Three-index conditions on a few orbitals: vinylsilylene (H₂CCHSiH), (8e, 8o)

The model geometry is planar Cs, with these bond lengths in Å: Si–C1 1.89; C1–C2 1.35; Si–H1 1.53; C1–H2 1.09; C2–H3 1.09; C2–H4 1.09. Angles: Si–C1–C2 118°, H2–C1–C2 118°, H3–C2–C1 121°, H4–C2–C1 123°, H1–Si–C1 96°. Dihedrals: Si–C1–C2–H3 0°, H1–Si–C1–C2 180°. H is the Coulomb Hamiltonian of 8 electrons in the 8 natural orbitals of a ¹A′ CASSCF/cc-pVDZ solution, with 11 inner orbitals (10 a′, 1 a″) kept full. This finite model is defined by its integrals in double precision, and its lower bounds say nothing about the continuum.

Orbitals (Cs labels; main atomic weights):
1 (a′): σ(C1–C2); C1 2p 34%, C2 2s 27%, C2 2p 21%
2 (a′): σ(C2–H3); C2 2p 51%, H3 1s 35%
3 (a″): π(C1–C2); C1 2p 49%, C2 2p 46%
4 (a′): on Si; Si 3s 57%, Si 3p 41%
5 (a″): mixed π; Si 3p 65%, C2 2p 22%
6 (a″): π*(Si–C1, C1–C2); C1 2p 44%, C2 2p 32%
7 (a′): σ*(C2–H3); H3 1s 41%, C2 2s 31%
8 (a′): σ*(C1–C2); C2 2p 39%, C1 2p 23%, C1 2s 17%

The determinant Φ with occupations |22220000⟩ lies at −366.9145 hartree. E is H's lowest singlet eigenvalue, in millihartree (mEh) from there, and −E will be called the correlation energy. On which orbitals must T1 and T2′ be imposed to mend the DQG lower bound?

Energy bounds are rounded outwards (lower ones down, upper ones up). The gaps and percentages that follow come from the printed numbers.

⟨H⟩ is linear in the one- and two-electron density matrices (the moments), so its minimum under conditions that every state obeys is a lower bound, here certified in interval arithmetic. The minimizing moments are called the optimum. With annihilators a, occupations n = a†a and their total N, ⟨B†B⟩ ≥ 0 for any linear combination B of monomials aa (D), a†a† (Q) or a†a (G). For aaa (T1) or a†aa (T2), the three-electron terms cancel in ⟨B†B + BB†⟩ ≥ 0. T2′ is ⟨B†B + CC†⟩ ≥ 0, where C is of type a†aa and B adds single annihilators to it. The moments are spin-invariant, and obey the sum rules ⟨X(N − 8)⟩ = ⟨XS_z⟩ = 0 for X = 1 or a†a.

Full CI (900 ¹A′ functions) gives a state Ψ with the leading weights |22220000⟩ 0.910, |22202000⟩ 0.022, |22201100⟩ 0.013, |22020200⟩ 0.012, |22021100⟩ 0.011, |22022000⟩ 0.0040 and occupations 1.983, 1.980, 1.930, 1.921, 0.086, 0.064, 0.020, 0.017. Ψ proves E ≤ −93.4532 and is numerically exact, so a lower bound's gap to that is its own slack. DQG gives E ≥ −100.57 in 0.3 s, a gap of 7.1168 mEh, or 7.6% of the correlation energy.

Restricted to k orbitals, T1 and T2′ are matrices with one row for each operator, or k(2k² − k + 1) spin-adapted rows. The DQG optimum, with (uncertified) occupations 1.980, 1.977, 1.920, 1.918, 0.092, 0.071, 0.023, 0.019, violates them by over 10⁻⁵ on 2 of the 28 pairs, 27 of the 56 triples and 67 of the 70 quadruples of orbitals. An eigenvalue is the least value of a condition's mean square over B with coefficients of norm 1. Each line below adds the conditions on one of the most violated sets to DQG, or on all sets of a size at once, as separate matrices.
orbitals | rows | lowest eigenvalue | E ≥ | DQG gap closed
{4,7} | 14 | −0.00064 | −100.57 | 0%
{5,6} | 14 | −0.00018 | −100.57 | 0%
{4,5,6} | 48 | −0.0047 | −100.25 | 4.5%
{2,4,7} | 48 | −0.0023 | −100.55 | 0.3%
{4,7,8} | 48 | −0.0022 | −100.56 | 0.1%
{3,4,5,6} | 116 | −0.0086 | −99.86 | 10%
{1,4,5,6} | 116 | −0.0083 | −100.19 | 5.3%
{2,4,5,6} | 116 | −0.0080 | −100.19 | 5.3%
{4,5,6,8} | 116 | −0.0072 | −100.23 | 4.8%
all pairs | 392 | – | −100.57 | 0%
all triples | 2688 | – | −99.83 | 10%
all quadruples | 8120 | – | −98.42 | 30%

Now grow the best of those quadruples, 3 [π(C1–C2)], 4 [on Si], 5 [mixed π] and 6 [π*(Si–C1, C1–C2)], by adding each time the orbital that exposes the lowest eigenvalue. The DQG optimum violates T1 on the set. Take B₁ = a₆↑a₄↑a₃↑ and B₂ = a₅↑a₄↑a₃↑ (braces are anticommutators).
rounded mean of | Ψ | DQG
{B₁†, B₁} = n₃↑n₄↑n₆↑ + (1−n₃↑)(1−n₄↑)(1−n₆↑) = 1 − n₃↑ − n₄↑ − n₆↑ + n₃↑n₄↑ + n₃↑n₆↑ + n₄↑n₆↑ | 0.0008 | 0.0007
{B₂†, B₂} = n₃↑n₄↑n₅↑ + (1−n₃↑)(1−n₄↑)(1−n₅↑) | 0.0004 | 0.0004
{B₁†, B₂} = [n₃↑n₄↑ − (1−n₃↑)(1−n₄↑)]a†₆↑a₅↑ = −(1 − n₃↑ − n₄↑)a†₆↑a₅↑ | −0.0006 | −0.0021
For B = B₁ + B₂, the last column gives ⟨B†B + BB†⟩ = 0.0007 + 0.0004 − 2×0.0021 = −0.0031, against 0.0000 in Ψ.
The DQG optimum violates T2′ on the set. Take B₁ = a†₆↓a₆↑a₄↑ and B₂ = a†₆↓a₅↑a₄↑.
rounded mean of | Ψ | DQG
{B₁†, B₁} = n₄↑n₆↑(1−n₆↓) + (1−n₄↑)(1−n₆↑)n₆↓ = n₆↓ + n₄↑n₆↑ − n₄↑n₆↓ − n₆↑n₆↓ | 0.0164 | 0.0109
{B₂†, B₂} = n₄↑n₅↑(1−n₆↓) + (1−n₄↑)(1−n₅↑)n₆↓ | 0.0081 | 0.0083
{B₁†, B₂} = [n₄↑(1−n₆↓) − (1−n₄↑)n₆↓]a†₆↑a₅↑ = (n₄↑ − n₆↓)a†₆↑a₅↑ | −0.0111 | −0.0112
In the last column the cross term's size exceeds the Cauchy–Schwarz limit √(0.0109×0.0083) = 0.0095. For B = B₁ + B₂, ⟨B†B + BB†⟩ = 0.0109 + 0.0083 − 2×0.0112 = −0.0032, against 0.0023 in Ψ. With 116 rows on {3,4,5,6} (0.3 s), E ≥ −99.86: 10% of the DQG gap is closed.

Adding orbital 1, 2, 7 or 8 would expose an eigenvalue of −0.0019, −0.0074, −0.0067 or −0.0021, so 2 [σ(C2–H3)] is next. The previous optimum violates T1 on the enlarged set. Take B₁ = a₆↑a₅↑a₂↓ and B₂ = a₆↑a₅↑a₄↓.
rounded mean of | Ψ | optimum
{B₁†, B₁} = n₂↓n₅↑n₆↑ + (1−n₂↓)(1−n₅↑)(1−n₆↑) = 1 − n₂↓ − n₅↑ − n₆↑ + n₂↓n₅↑ + n₂↓n₆↑ + n₅↑n₆↑ | 0.0094 | 0.0058
{B₂†, B₂} = n₄↓n₅↑n₆↑ + (1−n₄↓)(1−n₅↑)(1−n₆↑) | 0.0001 | 0.0003
{B₁†, B₂} = [n₅↑n₆↑ − (1−n₅↑)(1−n₆↑)]a†₂↓a₄↓ = −(1 − n₅↑ − n₆↑)a†₂↓a₄↓ | −0.0003 | 0.0023
In the last column the cross term's size exceeds the Cauchy–Schwarz limit √(0.0058×0.0003) = 0.0013. For B = B₁ − 2B₂, ⟨B†B + BB†⟩ = 0.0058 + 4×0.0003 − 4×0.0023 = −0.0022, against 0.0110 in Ψ.
The previous optimum violates T2′ on the enlarged set. Take B₁ = a†₂↓a₄↑a₃↑, B₂ = a†₂↓a₃↑a₂↑ and B₃ = a†₄↓a₄↑a₃↑.
rounded mean of | Ψ | optimum
{B₁†, B₁} = (1−n₂↓)n₃↑n₄↑ + n₂↓(1−n₃↑)(1−n₄↑) = n₂↓ − n₂↓n₃↑ − n₂↓n₄↑ + n₃↑n₄↑ | 0.00932 | 0.00619
{B₂†, B₂} = n₂↑(1−n₂↓)n₃↑ + (1−n₂↑)n₂↓(1−n₃↑) | 0.00304 | 0.00229
{B₃†, B₃} = n₃↑n₄↑(1−n₄↓) + (1−n₃↑)(1−n₄↑)n₄↓ | 0.00007 | 0.00030
{B₁†, B₂} = −[(1−n₂↓)n₃↑ − n₂↓(1−n₃↑)]a†₄↑a₂↑ = (n₂↓ − n₃↑)a†₄↑a₂↑ | −0.00018 | 0.00221
{B₁†, B₃} = −[n₃↑n₄↑ − (1−n₃↑)(1−n₄↑)]a†₄↓a₂↓ = (1 − n₃↑ − n₄↑)a†₄↓a₂↓ | −0.00033 | 0.00130
{B₂†, B₃} = −[n₃↑ + (1−n₃↑)]a†₂↑a†₄↓a₄↑a₂↓ = −a†₂↑a†₄↓a₄↑a₂↓ | 0.00001 | −0.00032
For B = B₁ − B₂ − 2B₃, the last column gives ⟨B†B + BB†⟩ = 0.00619 + 0.00229 + 4×0.00030 − 2×0.00221 − 4×0.00130 − 4×0.00032 = −0.00122, against 0.01436 in Ψ. With 230 rows on {2,3,4,5,6} (0.4 s), E ≥ −99.73: 12% of the DQG gap is closed.

Adding orbital 1, 7 or 8 would expose an eigenvalue of −0.0061, −0.0049 or −0.0025, so 1 [σ(C1–C2)] is next. The previous optimum violates T1 on the enlarged set. Take B₁ = a₆↑a₄↑a₁↑, B₂ = a₆↑a₄↑a₂↑, B₃ = a₅↑a₄↑a₂↑ and B₄ = a₅↑a₄↑a₁↑.
rounded mean of | Ψ | optimum
{B₁†, B₁} = n₁↑n₄↑n₆↑ + (1−n₁↑)(1−n₄↑)(1−n₆↑) = 1 − n₁↑ − n₄↑ − n₆↑ + n₁↑n₄↑ + n₁↑n₆↑ + n₄↑n₆↑ | 0.02079 | 0.02337
{B₂†, B₂} = n₂↑n₄↑n₆↑ + (1−n₂↑)(1−n₄↑)(1−n₆↑) | 0.02124 | 0.02060
{B₃†, B₃} = n₂↑n₄↑n₅↑ + (1−n₂↑)(1−n₄↑)(1−n₅↑) | 0.01156 | 0.01288
{B₄†, B₄} = n₁↑n₄↑n₅↑ + (1−n₁↑)(1−n₄↑)(1−n₅↑) | 0.01140 | 0.01276
{B₁†, B₂} = [n₄↑n₆↑ − (1−n₄↑)(1−n₆↑)]a†₁↑a₂↑ = −(1 − n₄↑ − n₆↑)a†₁↑a₂↑ | 0.00034 | 0.00050
{B₁†, B₃} = [n₄↑ + (1−n₄↑)]a†₁↑a†₆↑a₅↑a₂↑ = a†₁↑a†₆↑a₅↑a₂↑ | −0.00019 | 0.00125
{B₁†, B₄} = [n₁↑n₄↑ − (1−n₁↑)(1−n₄↑)]a†₆↑a₅↑ = −(1 − n₁↑ − n₄↑)a†₆↑a₅↑ | −0.01521 | −0.01720
{B₂†, B₃} = [n₂↑n₄↑ − (1−n₂↑)(1−n₄↑)]a†₆↑a₅↑ = −(1 − n₂↑ − n₄↑)a†₆↑a₅↑ | −0.01551 | −0.01604
{B₂†, B₄} = [n₄↑ + (1−n₄↑)]a†₂↑a†₆↑a₅↑a₁↑ = a†₂↑a†₆↑a₅↑a₁↑ | −0.00016 | 0.00080
{B₃†, B₄} = [n₄↑n₅↑ − (1−n₄↑)(1−n₅↑)]a†₂↑a₁↑ = −(1 − n₄↑ − n₅↑)a†₂↑a₁↑ | 0.00006 | −0.00073
For B = 3B₁ − 3B₂ − 3B₃ + 4B₄, the last column gives ⟨B†B + BB†⟩ = 9×0.02337 + 9×0.02060 + 9×0.01288 + 16×0.01276 − 18×0.00050 − 18×0.00125 − 24×0.01720 − 18×0.01604 − 24×0.00080 + 24×0.00073 = −0.01889, against 0.02019 in Ψ.
The previous optimum violates T2′ on the enlarged set. Take B₁ = a†₂↓a₅↓a₂↑, B₂ = a†₂↓a₅↓a₁↑ and B₃ = a†₂↓a₆↓a₂↑.
rounded mean of | Ψ | optimum
{B₁†, B₁} = n₂↑(1−n₂↓)n₅↓ + (1−n₂↑)n₂↓(1−n₅↓) = n₂↓ − n₂↑n₂↓ + n₂↑n₅↓ − n₂↓n₅↓ | 0.00373 | 0.00272
{B₂†, B₂} = n₁↑(1−n₂↓)n₅↓ + (1−n₁↑)n₂↓(1−n₅↓) | 0.00609 | 0.00263
{B₃†, B₃} = n₂↑(1−n₂↓)n₆↓ + (1−n₂↑)n₂↓(1−n₆↓) | 0.00369 | 0.00262
{B₁†, B₂} = [(1−n₂↓)n₅↓ − n₂↓(1−n₅↓)]a†₂↑a₁↑ = −(n₂↓ − n₅↓)a†₂↑a₁↑ | −0.00165 | −0.00277
{B₁†, B₃} = [n₂↑(1−n₂↓) − (1−n₂↑)n₂↓]a†₅↓a₆↓ = (n₂↑ − n₂↓)a†₅↓a₆↓ | 0.00022 | 0.00038
{B₂†, B₃} = [(1−n₂↓) + n₂↓]a†₁↑a†₅↓a₆↓a₂↑ = a†₁↑a†₅↓a₆↓a₂↑ | −0.00032 | 0.00122
For B = 2B₁ + 2B₂ − B₃, the last column gives ⟨B†B + BB†⟩ = 4×0.00272 + 4×0.00263 + 0.00262 − 8×0.00277 − 4×0.00038 − 4×0.00122 = −0.00454, against 0.03017 in Ψ. With 402 rows on {1,2,3,4,5,6} (0.7 s), E ≥ −99.32: 18% of the DQG gap is closed.

Adding orbital 7 or 8 would expose an eigenvalue of −0.0058 or −0.0035, so 7 [σ*(C2–H3)] is next. With 644 rows on {1,2,3,4,5,6,7} (1.6 s), E ≥ −97.17: 48% of the DQG gap is closed.

Orbital 8 [σ*(C1–C2)] comes last. With 968 rows on {1,2,3,4,5,6,7,8} (4.4 s), E ≥ −93.6355: 97% of the DQG gap is closed, and 0.1823 mEh (0.20% of the correlation energy) is left.

Leaving one orbital out loses part of the full gain, from DQG to T1 and T2′ on all orbitals:
orbital | occupation in Ψ | E ≥ | share of the full gain lost
1 [σ(C1–C2)] | 1.983 | −97.52 | 56%
2 [σ(C2–H3)] | 1.980 | −97.83 | 60%
3 [π(C1–C2)] | 1.930 | −97.22 | 52%
4 [on Si] | 1.921 | −94.994 | 20%
5 [mixed π] | 0.086 | −96.79 | 45%
6 [π*(Si–C1, C1–C2)] | 0.064 | −96.98 | 48%
7 [σ*(C2–H3)] | 0.020 | −98.11 | 65%
8 [σ*(C1–C2)] | 0.017 | −97.17 | 51%